A three-state model of the dipole moment μ_z of 2H-1,2,3-triazole, bounded by hand

2H-1,2,3-Triazole, C₂H₃N₃, is the planar ring N–NH–N–CH–CH, numbered 1 to 5 in that order. The ring atoms lie on a circle in the yz plane, with z pointing from its centre to N2 and numbers increasing from +z towards +y, and outside bonds are radial. Its bonds, and their symmetric copies, are N1–N2 = 1.32, N3–C4 = 1.32, C4–C5 = 1.43, N–H = 1.01 and C–H = 1.09 Å. Take the Coulomb Hamiltonian Ĥ of 6 π electrons (30 more are frozen) in 5 orbitals: π₁² π₂² π₃² of Hartree–Fock (RHF) in cc-pVDZ, and the 2 virtual π combinations closest to the STO-3G space. A is the dipole moment μ_z, Σqz over all charges q, about the centre of nuclear charge (in D).

Keep only the RHF determinant Φ and the normalized parts π₂² → π₄² of ĤΦ and π₃ → π₄ of AΦ. In that order, rounding defines a finite model. With rows separated by semicolons, the energy above Φ's, in 0.01 Eh, is
H = [0, 10, 0; 10, 70, 2; 0, 2, 41],
and A = −0.153 + 0.1B, with
B = [0, 0, 45; 0, −18, 0; 45, 0, −21].
Enclose ⟨B⟩ in the lowest eigenvector ψ of H, whose eigenvalue is E₀. Bounds are rounded outwards.

The bounds on s² and 2sΔ, and the second proof's energy U, are rounded up before they are used. Widths and the percentage come from the printed numbers.

Without its first row and column, H has Gershgorin discs that start at 70 − 2 = 68 and 41 − 2 = 39. By interlacing, its second eigenvalue is at least β = 39. The discs of B give −66 ≤ B ≤ 45. A trial vector with mean energy U and variance σ² is within an angle of ψ whose sine s obeys s² ≤ σ²/(σ² + (β − U)²). If B has mean b and variance Δ² in it, splitting ψ along and across it gives b − 2sΔ − s²(b + 66) ≤ ⟨B⟩ ≤ b + 2sΔ + s²(45 − b).

Φ itself has U = b = 0, σ² = 10² = 100 and Δ² = 45² = 2025. So s² ≤ 100/(100 + 39²) ≈ 0.0617, 2sΔ ≤ 22.4, and ⟨B⟩ lies in [−27, 26].

First-order perturbation theory gives (1, −10/70, 0/41), and 20 times that rounds to v = (20, −3, 0). Then v·v = 409, Hv = (−30, −10, −6) and Bv = (0, 54, 900), so U = −570/409 ≈ −1.393643, σ² = 1036/409 − U² ≈ 0.59077, b = −162/409 ≈ −0.396 and Δ² = 812916/409 − b² ≈ 1987. So s² ≤ 0.59077/(0.59077 + 40.394²) ≈ 0.000362, 2sΔ ≤ 1.70, and ⟨B⟩ lies in [−2.2, 1.4].

Correcting each entry but the first by its residual over H_ii − U gives (20, −3 + 14.2/71.4, 6/42.4), and 5 times that rounds to v = (100, −14, 1). Then v·v = 10197, Hv = (−140, 22, 13) and Bv = (45, 252, 4479), so U = −14295/10197 ≈ −1.4018829, σ² = 20253/10197 − U² ≈ 0.020897, b = 5451/10197 ≈ 0.535 and Δ² = 20126970/10197 − b² ≈ 1974. So s² ≤ 0.020897/(0.020897 + 40.402²) ≈ 1.29×10⁻⁵, 2sΔ ≤ 0.320, and ⟨B⟩ lies in [0.21, 0.86].

Correcting each entry but the first by its residual over H_ii − U gives (100, −14 − 2.4/71.4, 1 − 14.4/42.4), and 5 times that rounds to v = (500, −70, 3). Then v·v = 254909, Hv = (−700, 106, −17) and Bv = (135, 1260, 22437), so U = −357471/254909 ≈ −1.402347504, σ² = 501525/254909 − U² ≈ 0.00088830, b = 46611/254909 ≈ 0.183 and Δ² = 505024794/254909 − b² ≈ 1981. So s² ≤ 0.00088830/(0.00088830 + 40.402²) ≈ 5.45×10⁻⁷, 2sΔ ≤ 0.0658, and ⟨B⟩ lies in [0.11, 0.25].

A second proof needs no gap. If H + λB − L is positive, its mean in ψ gives λ⟨B⟩ ≥ L − E₀ ≥ L − U, with U = −1.40234 from the last v. Each L is just under the lowest eigenvalue of H + λB, found numerically, at the best of 12 round λ of each sign. For λ = 0.001 and L = −1.40219 that matrix is [1.40219, 10, 0.045; 10, 71.38419, 2; 0.045, 2, 42.38119]. Eliminating from the last row up, exactly but shown rounded, leaves [1.402142, 9.997876; 9.997876, 71.289809], and finally 1.402142 − 9.997876²/71.289809 ≈ 1×10⁻⁵. All pivots are positive, so ⟨B⟩ ≥ (−1.40219 + 1.40234)/0.001 = 0.15.

For λ = −0.001 and L = −1.40266 that matrix is [1.40266, 10, −0.045; 10, 71.42066, 2; −0.045, 2, 42.42366]. Eliminating from the last row up, exactly but shown rounded, leaves [1.402612, 10.002121; 10.002121, 71.326373], and finally 1.402612 − 10.002121²/71.326373 ≈ 1×10⁻⁵. All pivots are positive, so ⟨B⟩ ≤ (−1.40266 + 1.40234)/(−0.001) = 0.32.

The overlap of the first proof's intervals is 4.2 times narrower than the second's interval. Together they put ⟨B⟩ in [0.21, 0.25], and this model's ⟨A⟩ in [−0.132, −0.128] D. Diagonalization (uncertified) gives E₀ = −1.40237, a second eigenvalue of 40.9 against β = 39, and ⟨B⟩ = 0.236, of whose size the width is 17%. With all ¹A₁ states of these orbitals, ⟨A⟩ would be −0.16; the bounds cover neither the truncation nor the rounding.